Bounds without integrals for a linear rotor in an axial field

(a) A linear rotor has H = L² + V with V = cos θ + cos²θ, in units of its rotational constant. E₀ is its lowest energy. Enclose E₀ between the extremes of local energies.
(b) As in (a), with V = cos θ + 2 cos²θ.
(c) As in (a), with V = cos θ + 6 cos²θ.

Bounds are rounded outwards (lower ones down, upper ones up). Gaps and percentages come from the rounded numbers as printed.

(a) The ground state has no node, so work among functions of θ alone. Here ∇²ψ = ψ″ + ψ′ cot θ, with weight sin θ. With c = cos θ ∈ [−1, 1], V = c² + c.

The positive function φ = exp(−∫W dθ) has the local energy U = Hφ/φ = V + div W − W², where div W = W′ + W cot θ. Barta's inequality gives E₀ ≥ inf U. If φ has finite energy, its energy is an average of U, so E₀ ≤ sup U too.

With W = (bc + a) sin θ, U = b²c⁴ + 2abc³ + (a² − b² + 3b + 1)c² + (−2ab + 2a + 1)c − a² − b, and inf U is largest near a = −0.389 and b = −0.310. For W = (−3c/10 − 19/50) sin θ,
  div W = −9c²/10 − 19c/25 + 3/10 and W² = −9c⁴/100 − 57c³/250 − 34c²/625 + 57c/250 + 361/2500
  U = 9c⁴/100 + 57c³/250 + 193c²/1250 + 3c/250 + 389/2500
  U − 3/20 = (9/100)c²(c + 19/15)² + (1/100)(c + 3/5)² + 1/500 ≥ 0
so E₀ ≥ 3/20 = 0.15.

The same form can make sup U small instead. For W = (−2c/5 − 12/25) sin θ,
  div W = −6c²/5 − 24c/25 + 2/5 and W² = −4c⁴/25 − 48c³/125 − 44c²/625 + 48c/125 + 144/625
  U = 4c⁴/25 + 48c³/125 − 81c²/625 − 43c/125 + 106/625
  11/40 − U = (c + 1/2)²[(1 − c)(4c/25 + 48/125) + 6/625] + (4c/625 + 7/1000) ≥ 0
so E₀ ≤ 11/40 = 0.275. Here φ is smooth and bounded.

So 0.150 ≤ E₀ ≤ 0.275, a gap of 28% of the zero-point energy (0.440). Numerically (uncertified) E₀ ≈ 0.1897. On the same scale the lower bound misses it by 9.0%, and the upper by 19%.

(b) With c = cos θ ∈ [−1, 1], V = 2c² + c.

With W = ac sin θ, U = a²c⁴ + (−a² + 3a + 2)c² + c − a, and inf U is largest near a = −0.339. For W = −(c/3) sin θ,
  div W = 1/3 − c² and W² = c²/9 − c⁴/9
  U = c⁴/9 + 8c²/9 + c + 1/3
  U = (3/4)(c + 2/3)² + c⁴/9 + 5c²/36 ≥ 0
so E₀ ≥ 0.

The same form can make sup U small instead. For W = −c sin θ,
  div W = 1 − 3c² and W² = c² − c⁴
  U = c⁴ − 2c² + c + 1
  7/6 − U = −c⁴ + 2c² − c + 1/6 = (c − 1/4)²[(1 − c)(c + 3/2) + 133/464] + (3/116)(c − 35/24)² ≥ 0
so E₀ ≤ 7/6 < 1.167. Here φ is smooth and bounded.

With W = (bc + a) sin θ, U = b²c⁴ + 2abc³ + (a² − b² + 3b + 2)c² + (−2ab + 2a + 1)c − a² − b, and inf U is largest near a = −0.335 and b = −0.588. For W = (−7c/12 − 1/3) sin θ,
  div W = −7c²/4 − 2c/3 + 7/12 and W² = −49c⁴/144 − 7c³/18 + 11c²/48 + 7c/18 + 1/9
  U = 49c⁴/144 + 7c³/18 + c²/48 − c/18 + 17/36
  U − 23/50 = (49/144)(c² + 4c/7 − 1/6)² + (5/216)(c + 1/5)² + 239/129600 ≥ 0
so E₀ ≥ 23/50 = 0.46.

The same form can make sup U small instead. For W = (−3c/4 − 7/16) sin θ,
  div W = −9c²/4 − 7c/8 + 3/4 and W² = −9c⁴/16 − 21c³/32 + 95c²/256 + 21c/32 + 49/256
  U = 9c⁴/16 + 21c³/32 − 159c²/256 − 17c/32 + 143/256
  167/256 − U = (c + 1/3)²(1 − c)(9c/16 + 27/32) + 7c²/256 ≥ 0
so E₀ ≤ 167/256 < 0.653. Here φ is smooth and bounded.

So 0.460 ≤ E₀ ≤ 0.653, a gap of 31% of the zero-point energy (0.630). Numerically (uncertified) E₀ ≈ 0.5047. On the same scale the lower bounds 0.000 and 0.460 miss it by 80% and 7.1%, and the upper bounds 1.167 and 0.653 by 105% and 24%.

(c) With c = cos θ ∈ [−1, 1], V = 6c² + c.

With W = ac sin θ, U = a²c⁴ + (−a² + 3a + 6)c² + c − a, and inf U is largest near a = −1.29. For W = −(3c/2) sin θ,
  div W = 3/2 − 9c²/2 and W² = 9c²/4 − 9c⁴/4
  U = 9c⁴/4 − 3c²/4 + c + 3/2
  U − 9/10 = 9c⁴/4 − 3c²/4 + c + 3/5 = (9/4)(c² − 1/3)² + (3/4)(c + 2/3)² + 1/60 ≥ 0
so E₀ ≥ 9/10 = 0.9.

The same form can make sup U small instead. For W = −(9c/4) sin θ,
  div W = 9/4 − 27c²/4 and W² = 81c²/16 − 81c⁴/16
  U = 81c⁴/16 − 93c²/16 + c + 9/4
  5/2 − U = −81c⁴/16 + 93c²/16 − c + 1/4 = (1 − c)[(c − 1/12)²(81c/16 + 189/32) + (51c/256 + 107/512)] ≥ 0
so E₀ ≤ 5/2 = 2.5. Here φ is smooth and bounded.

With W = (bc + a) sin θ, U = b²c⁴ + 2abc³ + (a² − b² + 3b + 6)c² + (−2ab + 2a + 1)c − a² − b, and inf U is largest near a = −0.223 and b = −1.51. For W = (−3c/2 − 5/24) sin θ,
  div W = −9c²/2 − 5c/12 + 3/2 and W² = −9c⁴/4 − 5c³/8 + 1271c²/576 + 5c/8 + 25/576
  U = 9c⁴/4 + 5c³/8 − 407c²/576 − c/24 + 839/576
  U − 27/20 = (9/4)(c² + 5c/36 − 1/5)² + (3/20)(c + 5/18)² + 217/43200 ≥ 0
so E₀ ≥ 27/20 = 1.35.

The same form can make sup U small instead. For W = (−2c − 1/2) sin θ,
  div W = −6c² − c + 2 and W² = −4c⁴ − 2c³ + 15c²/4 + 2c + 1/4
  U = 4c⁴ + 2c³ − 15c²/4 − 2c + 7/4
  2 − U = −4c⁴ − 2c³ + 15c²/4 + 2c + 1/4 = 4(c + 1)(1 − c)(c + 1/4)² ≥ 0
so E₀ ≤ 2. Here φ is smooth and bounded.

So 1.35 ≤ E₀ ≤ 2.00, a gap of 42% of the zero-point energy (1.56). Numerically (uncertified) E₀ ≈ 1.517. On the same scale the lower bounds 0.90 and 1.35 miss it by 40% and 11%, and the upper bounds 2.50 and 2.00 by 63% and 31%.